Exact dimer ground states of a spin-½ chain with two dimers per cell

Each cell n ∈ ℤ has spins aₙ, bₙ, cₙ and dₙ of length ½ (ħ = 1), in that order. With Tₙ = aₙ + bₙ and Uₙ = cₙ + dₙ,

H = D + λV, D = Σₙ [0.5 Tₙ² + 0.5 Uₙ²], V = Σₙ [aₙ·Uₙ + 2 bₙ·Uₙ − aₙ₊₁·Uₙ].

Singlets on these dimers have energy 0. Bracket the range −λ₋ ≤ λ ≤ λ₊ in which no state is lower.

Bounds are rounded outwards (lower ones down, upper ones up), but values after ≈ are rounded to the nearest. Percentages come from the printed bounds.

If C is a spin, or a sum of spins, outside a dimer of total spin T, and has length at most ℓ, then −r T²/2 ≤ C·T ≤ ℓ T²/2, with r = 1 for ℓ = ½ and ℓ + 1 otherwise, the triplet being the worst case. H ≥ 0 as long as each dimer's term in D pays for its terms in λV.

For λ > 0, the terms of V, grouped by dimer, obey (aₙ + bₙ)·Uₙ + bₙ·Uₙ − aₙ₊₁·Uₙ ≥ −(2 + 1 + 1/2) Uₙ²/2, so λ₊ ≥ 2/7. H is also the sum of the translates of

0.5 T₁² + 0.5 U₁² + λ[a₁·U₁ + 2 b₁·U₁ − a₂·U₁],

which on a₁…a₂ first turns negative at |λ| = 0.6166 for total spin ½ and 0.8039 for 3/2 (and no sooner for any other), so λ₊ ≥ 0.616.

Any state with ⟨λV⟩ < 0 wins once |λ| > ⟨D⟩/|⟨V⟩|. Trial states that gained little or nothing are left out. As a product state that repeats every cell, couple a₁ with c₁ to a singlet, so that ⟨a₁·c₁⟩ = −3/4; likewise b₁ with d₁. Per cell this has ⟨D⟩ = 3/2 and ⟨V⟩ = −9/4, so λ₊ ≤ 2/3. The best state of a finite run, with singlets elsewhere, gives λ₊ ≤ 0.6371 on a₁…b₂ (total spin 0) and 0.6330 on a₁…b₃ (0). Matrix-product states of bond dimension χ give λ₊ ≤ 1.9669/3.1311 ≤ 0.6282 (χ = 8). Sharing each term among its copies in a cluster, equally or optimally, gives these lower bounds on λ₊:

best cluster tried of each length | equal shares | optimized | short of 0.6282 by | time
a₁…a₂ | 0.616 | 0.616 | 1.9% | 0.03 s
d₁…a₃ | 0.616 | 0.616 | 1.9% | 0.02 s
c₁…a₃ | 0.486 | 0.617 | 1.8% | 0.02 s
a₁…d₂ | 0.581 | 0.617 | 1.8% | 0.04 s
a₁…a₃ | 0.616 | 0.6247 | 0.56% | 0.09 s
d₁…a₄ | 0.616 | 0.6247 | 0.56% | 0.2 s
c₁…a₄ | 0.532 | 0.6260 | 0.35% | 0.9 s
b₁…a₄ | 0.473 | 0.6267 | 0.24% | 4 s

So 0.6267 ≤ λ₊ ≤ 0.6282. The lower bound comes from the row b₁…a₄, and the upper from the state with χ = 8, by separate certificates that are not printed.

For λ < 0, the terms of −V, grouped by dimer, obey aₙ₊₁·Uₙ − (aₙ + bₙ)·Uₙ − bₙ·Uₙ ≥ −(1 + 1 + 1/2) Uₙ²/2, so λ₋ ≥ 2/5. H is also the sum of the translates of

0.5 T₁² + 0.5 U₁² + λ[a₁·U₁ + 2 b₁·U₁ − a₂·U₁],

which on a₁…a₂ first turns negative at |λ| = 0.8655 for total spin ½, 0.8574 for 3/2 and 2.0000 for 5/2, so λ₋ ≥ 0.857.

As a product state that repeats every two cells, couple c₁ + d₁ (spin 1) with a₂ to total spin ½, pointing down, so that, for example, ⟨c₁·a₂⟩ = −1/2, ⟨cᶻ₁⟩ = −1/3 and ⟨aᶻ₂⟩ = 1/6; likewise c₂ + d₂ with a₃, pointing up; point b₂ up and b₁ down. Per cell this has ⟨D⟩ = 11/6 and ⟨V⟩ = 16/9, so λ₋ ≤ 33/32 ≈ 1.0313. Finite runs give λ₋ ≤ 0.9497 on a₁…b₃ (total spin 0). Matrix-product states give λ₋ ≤ 1.9099/2.1973 ≤ 0.8693 (χ = 4), 1.8909/2.1862 ≤ 0.865 (χ = 8) and 1.8928/2.1905 ≤ 0.8641 (χ = 32). Clusters give these lower bounds on λ₋:

best cluster tried of each length | equal shares | optimized | short of 0.8641 by | time
a₁…a₂ | 0.8574 | 0.8574 | 0.78% | 0.02 s
d₁…a₃ | 0.8574 | 0.8574 | 0.78% | 0.02 s
c₁…a₃ | 0.761 | 0.8574 | 0.78% | 0.04 s
b₁…a₃ | 0.8189 | 0.8574 | 0.78% | 0.06 s
a₁…a₃ | 0.8574 | 0.8607 | 0.39% | 0.08 s
d₁…a₄ | 0.8574 | 0.8607 | 0.39% | 0.2 s
c₁…a₄ | 0.809 | 0.8607 | 0.39% | 0.8 s
a₁…d₃ | 0.782 | 0.8610 | 0.36% | 4 s

So 0.861 ≤ λ₋ ≤ 0.8641. The lower bound comes from the row a₁…d₃, and the upper from the state with χ = 32, by separate certificates that are not printed.